36 particles with the Yukawa repulsion exp(−2r)/r in a periodic 2D cell

36 identical classical particles lie in a periodic cell of area 36, which is a √3 : 2 rectangle. They and their images interact by v(r) = exp(−2r)/r. Enclose e₀, the least value of the energy per particle e.

Bounds, including the one on the difference from the infinite crystal, are rounded outwards (lower ones down, upper ones up). Gaps come from the printed bounds.

The edges are 5.584, 6.447, and the wave exp(2πik·x) with indices (n₁ n₂) has k² = q/124.708, where q = 4n₁² + 3n₂². Take Ewald's split v = s + w with s = ∫ exp(−τr²) exp(−1/τ) dτ/√(πτ) over τ > π, and let a hat denote the Fourier transform. Then e = b + ½ Σ s(r) + ½ Σ m ŵ(k). The first sum is over a particle's partners and images, averaged over particles, and the second over k ≠ 0, with m = |Σ exp(2πik·x)|²/1296. The constant is b = [ŵ(0) − w(0)]/2 = 0.365050373. Both sums are nonnegative, so e₀ ≥ 0.3650.

A Bravais lattice fits if its reciprocal basis has integer indices with determinant ±36. The best found are:
basis | q | first three r (partners) | ½ Σ s | ½ Σ m ŵ | e, at most
(3 6) (3 −6) | 144, 144 | 1.075 (6), 1.861 (6), 2.149 (6) | 0.015195978 | 0.013296498 | 0.39354285
(2 6) (6 0) | 124, 144 | 0.997 (2), 1.075 (2), 1.174 (2) | 0.01684 | 0.01463 | 0.39653
(2 −6) (5 3) | 124, 127 | 0.997 (2), 1.009 (2), 1.337 (2) | 0.018956 | 0.016358 | 0.40037
(4 −4) (2 7) | 112, 163 | 0.948 (2), 1.143 (2), 1.171 (2) | 0.01935 | 0.01664 | 0.40105
None of 304 numerical descents beats the first.

Following Delsarte and Yudin, move a function g(x) = Σ g_k cos(2πk·x)/36 from the first sum to the second. Both stay nonnegative if g lies below s summed over images and g_k ≥ −ŵ(k), and the bound rises by [g₀ − g(0)]/2. Linear programs find g, and Taylor bounds on boxes prove the inequality. Gaps are relative to the 0.0285 between b and the upper bound. Unused waves have g_k = 0, so their ½ Σ m ŵ is dropped, which is listed for the best trial on the same scale. The relaxed (dual) optimum can give an unused wave an impossible m ≤ −0.002, and the first with k² < 5.5 is named.
q up to | waves | lower bound | gap | dropped | violated | seconds
39 | 36 | 0.3673 | 92% | 47% | m(2 3) = −0.70 | 0.2
79 | 74 | 0.3768 | 59% | 47% | m(3 4) = −0.69 | 0.3
139 | 122 | 0.3798 | 48% | 47% | m(6 4) = −0.27 | 0.3
279 | 254 | 0.3934611 | 0.29% | under 0.1% | m(8 3) = −0.13 | 1.5 (second of two passes)
412 | 378 | 0.39353922 | 0.013% | under 0.1% | – | 0.9 (second of two passes)
628 | 576 | 0.39354251 | 0.0012% | under 0.1% | – | 0.9
So 0.39354251 ≤ e₀ ≤ 0.39354285. The smallest gaps also reflect the solver's tolerance, which tightens from row to row.

Some waves of the best certificate, with m averaged over those related by symmetry (uncertified; 0 means zero within the solvers' tolerance):
indices | number | q | k | ŵ | ŵ + g_k | m, relaxed | m, trial
(0 1) | 2 | 3 | 0.155 | 1.06 | 1.09 | 0 | 0
(1 0) | 2 | 4 | 0.179 | 0.985 | 1.02 | 0 | 0
(1 1) | 4 | 7 | 0.237 | 0.806 | 0.832 | 0 | 0
(0 6) | 2 | 108 | 0.931 | 0.0139 | 0.0027 | 0 | 0
(3 5) | 4 | 111 | 0.943 | 0.0126 | 0.0019 | 0 | 0
(1 6) | 4 | 112 | 0.948 | 0.0122 | 0.0016 | 0 | 0
(4 4) | 4 | 112 | 0.948 | 0.0122 | 0.0017 | 0 | 0
(5 2) | 4 | 112 | 0.948 | 0.0122 | 0.0016 | 0 | 0
(2 6) | 4 | 124 | 0.997 | 0.00831 | 1.9×10⁻⁶ | 0 | 0
(5 3) | 4 | 127 | 1.009 | 0.00755 | 1.1×10⁻⁶ | 0 | 0
(4 5) | 4 | 139 | 1.056 | 0.00518 | 7.0×10⁻⁷ | 0 | 0
(3 6) | 4 | 144 | 1.075 | 0.00443 | 0 | 1 | 1
(6 0) | 2 | 144 | 1.075 | 0.00443 | 0 | 1 | 1
(0 7) | 2 | 147 | 1.086 | 0.00404 | 1.4×10⁻⁶ | 0 | 0
(6 1) | 4 | 147 | 1.086 | 0.00404 | 8.3×10⁻⁷ | 0 | 0
(5 4) | 4 | 148 | 1.089 | 0.00391 | 7.7×10⁻⁷ | 0 | 0
(1 7) | 4 | 151 | 1.100 | 0.00357 | 1.1×10⁻⁶ | 0 | 0
(6 2) | 4 | 156 | 1.118 | 0.00306 | 1.3×10⁻⁶ | 0 | 0
(2 7) | 4 | 163 | 1.143 | 0.00247 | 2.9×10⁻⁶ | 0 | 0
(6 3) | 4 | 171 | 1.171 | 0.00194 | 0.00019 | 0 | 0

The infinite triangular crystal has e = 0.39354285. The trial matches that, and nothing in this cell is more than 3.4×10⁻⁷ lower.